The saturation field of a spin-(½, ½, 1) Heisenberg strip with three sites and two triangles per cell

Each cell n ∈ ℤ has spins aₙ, bₙ and cₙ of lengths ½, ½ and 1 (ħ = 1), and

H = H₀ − h Sᶻ_total, with H₀ = Σₙ [aₙ·bₙ + aₙ·cₙ + aₙ·aₙ₊₁ + bₙ·cₙ + cₙ·aₙ₊₁].

Bracket h_sat, the least h at which the polarized state is a ground state.

Upper bounds are rounded up.

The polarized state has ⟨H₀⟩ = 2 × 1/4 + 3 × 1/2 = 2 per cell. A magnon (one spin lowered by a step) of momentum k costs an eigenvalue of h + T, where the Hermitian matrix T has

T_aa = −3.5 + cos k, T_bb = −1.5, T_cc = −1.5, T_ab = 0.5, T_ac = 0.5√2 (1 + e^(−ik)), T_bc = 0.5√2.

With u = cos k, det(h + T) = h³ + uh² − 6.5h² − 4uh + 11h + 3.75u − 3.75. This is h(h − 2)(h − 3.5) at k = 0 and h³ − 7.5h² + 15h − 7.5 at k = π. Over all k, the largest root in h occurs at k = π. Below it a magnon lowers the energy, so h_sat ≥ h₁ ≈ 4.58551.

For each spin let ν = s − Sᶻ and β = S⁺/√(2s). Then, summing the quadratic form over sites, H = const + β†(h + T)β + V, with

V = Σₙ [ν(aₙ)ν(bₙ) + ν(aₙ)ν(cₙ) + ν(aₙ)ν(aₙ₊₁) + ν(bₙ)ν(cₙ) + ν(cₙ)ν(aₙ₊₁) + (h − 1.5) ν(cₙ)(ν(cₙ) − 1)/2].

Every part is nonnegative at h₁, so h_sat = h₁ exactly.

For comparison, H is the sum of the translates of

K = a₁·b₁ + a₁·c₁ + a₁·a₂ + b₁·c₁ + c₁·a₂ − h[(1/2) (aᶻ₁ + aᶻ₂) + bᶻ₁ + cᶻ₁],

whose polarized state lies below all its states with 1, 2, 3 and 4 magnons beyond h ≈ 4.754, 3.066, 1.874 and 0.809 respectively (no larger number needs more than the highest of these), so h_sat ≤ 4.754. Adding to K the best terms that cancel between translates gives 4.58552.

With coupling g on cₙ·aₙ₊₁, the cluster c₁…b₃ confirms each h₁ as h_sat to 0.00001:

g | h₁ | reached at
−1 | 3.2413 | k = π
0.25 | 3.9108 | k = π
0.5 | 4.1135 | k = π
1.5 | 5.1315 | k = π
2 | 4 + √3 ≈ 5.7321 | k = π
3 | 7.0365 | k = π